Barta's bound for the Heisenberg model on a 13-site fragment of the body-centred cubic lattice

For 13 spins 1/2, H = Σ Sᵢ·Sⱼ over 24 bonds: 1–3, 1–4, 1–6, 2–4, 2–5, 2–6, 2–7, 3–8, 3–10, 4–8, 4–9, 4–10, 4–11, 5–9, 5–11, 6–10, 6–11, 7–11, 8–12, 9–12, 9–13, 10–12, 11–12, 11–13. Bound the lowest energy E with total Sᶻ = 1/2, and the step from E to the lowest energy with Sᶻ = 3/2.

Bounds are rounded outwards (lower ones down, upper ones up) unless marked “about”. Errors and the step's range come from the printed bounds.

Rotating the sublattice {1,2,8,9,10,11} by π about z (Marshall) makes every exchange element −1/2, so E ≥ min Hψ/ψ for any ψ > 0 on the 1716 configurations with 6 spins down. By Lieb–Mattis the ground state has spin (7 − 6)/2 = 1/2, so E is its energy. If a counts antiparallel bonds, ψ = 1 has Hψ/ψ = 6 − a. As a is at most 24 and averages 24×2×6×7/(13×12) = 168/13, −18 ≤ E ≤ −6.923.

Take ψ = tᵃ with t = 1.22. Exchanging an antiparallel bond's spins adds −½t^(the change in a) to the diagonal energy. The worst configuration at each a:
a | configurations | down spins of the worst | Hψ/ψ
24 | 1 | {1,2,8,9,10,11} | −6 − ½(4t⁻⁴ + 5t⁻⁵ + 6t⁻⁶ + 3t⁻⁷ + 5t⁻⁸ + t⁻¹⁰) ≥ −9.689
22 | 2 | {3…7,12} | −5 − ½(t⁻³ + 5t⁻⁴ + 5t⁻⁵ + 6t⁻⁶ + 2t⁻⁷ + 3t⁻⁸) ≥ −8.793
21 | 2 | {3,4,6,7,12,13} | −4.5 − ½(2t⁻² + 6t⁻⁴ + 3t⁻⁵ + 6t⁻⁶ + 2t⁻⁷ + 2t⁻⁸) ≥ −8.444
20 | 6 | {1,7…11} | −4 − ½(t⁴ + 3t⁻³ + 6t⁻⁴ + 4t⁻⁵ + 6t⁻⁶) ≥ −8.938
19 | 11 | {3,4,6,7,9,12} | −3.5 − ½(t³ + t² + 3t⁻² + t⁻³ + 7t⁻⁴ + 4t⁻⁵ + 2t⁻⁶) ≥ −9.059
18 | 26 | {3,4,5,6,11,12} | −3 − ½(2t⁴ + 2t⁻¹ + 2t⁻² + 2t⁻³ + 6t⁻⁴ + 3t⁻⁵ + t⁻⁶) ≥ −9.319
17 | 48 | {2,3,6,9,11,12} | −2.5 − ½(2t + 5 + 6t⁻² + 4t⁻³) ≥ −9.338
16 | 84 | {1,2,4,8,9,11} | −2 − ½(t⁸ + 2 + 2t⁻¹ + 4t⁻² + 2t⁻³ + 4t⁻⁴ + t⁻⁵) ≥ −9.256
15 | 149 | {3,6,7,9,11,12} | −1.5 − ½(t⁴ + 2t² + 2t + 3 + 2t⁻¹ + 4t⁻² + t⁻³) ≥ −9.255
14 | 273 | {1,2,4,8,9,10} | −1 − ½(t¹⁰ + 2 + 4t⁻¹ + 6t⁻² + t⁻³) ≥ −9.583
13 | 345 | {2,4,6,8,9,10} | −0.5 − ½(t⁶ + t⁴ + t³ + t² + 3t + 3 + 2t⁻¹ + t⁻²) ≥ −9.395
12 | 359 | {1,2,4,7,8,9} | −½(2t⁶ + t⁴ + t² + 3t + 4 + t⁻¹) ≥ −9.390
11 | 234 | {1,2,4,5,8,9} | 0.5 − ½(2t⁶ + t⁵ + 4t² + 2t + 2) ≥ −9.346
10 | 119 | {6,7,10,11,12,13} | 1 − ½(t⁶ + t⁵ + t⁴ + 3t³ + 4t²) ≥ −8.809
9 | 45 | {1,2,3,4,7,8} | 1.5 − ½(t⁵ + 3t⁴ + 3t³ + 2t²) ≥ −7.387
8 | 6 | {1,2,3,4,6,10} | 2 − ½(2t⁶ + 2t⁴ + t³ + 2t² + t) ≥ −6.519
7 | 6 | {2,5,6,7,11,13} | 2.5 − ½(3t⁶ + t⁴ + 2t³ + t²) ≥ −6.114
So E ≥ −9.689. Raising t worsens the row a = 14, and lowering it a = 24. Numerically, those values of a hold 11% and 20% of the true state's weight.

For comparison, H is the sum of the stars of 3, 4 and 6 bonds around {1,2,8,9,10,11}, with the minima −(3 + 2)/4, −(4 + 2)/4 and −(6 + 2)/4, so E ≥ −2×1.25 − 3×1.5 − 2 = −9.

The eigenvector certifies −8.46121 ≤ E ≤ −8.46120. Barta's and Rayleigh's bounds, each optimized, with parameters counted after symmetry and errors relative to that upper end:
  tᵃ (1 parameter): −9.646 (14%) and −8.181 (3.3%)
  a factor per bond and site (22 parameters, 0.2 s): −9.025 (6.7%) and −8.354 (1.3%)
  + pairs at distance 2 (41 parameters, 0.5 s): −8.822 (4.3%) and −8.407 (0.64%)
  + all pairs (45 parameters, 0.4 s): −8.803 (4.0%) and −8.411 (0.59%)
Rayleigh's best t is about 1.269, and at its unrounded value Barta's bound is about −11.1.

With 5 spins down, such functions give [−8.047, −7.671]. So by them alone the step lies between −8.047 + 8.411 = 0.364 and −7.671 + 8.803 = 1.132. That sector's eigenvector certifies [−7.69760, −7.69759], and the two eigenvectors narrow the difference to [0.7636, 0.76362].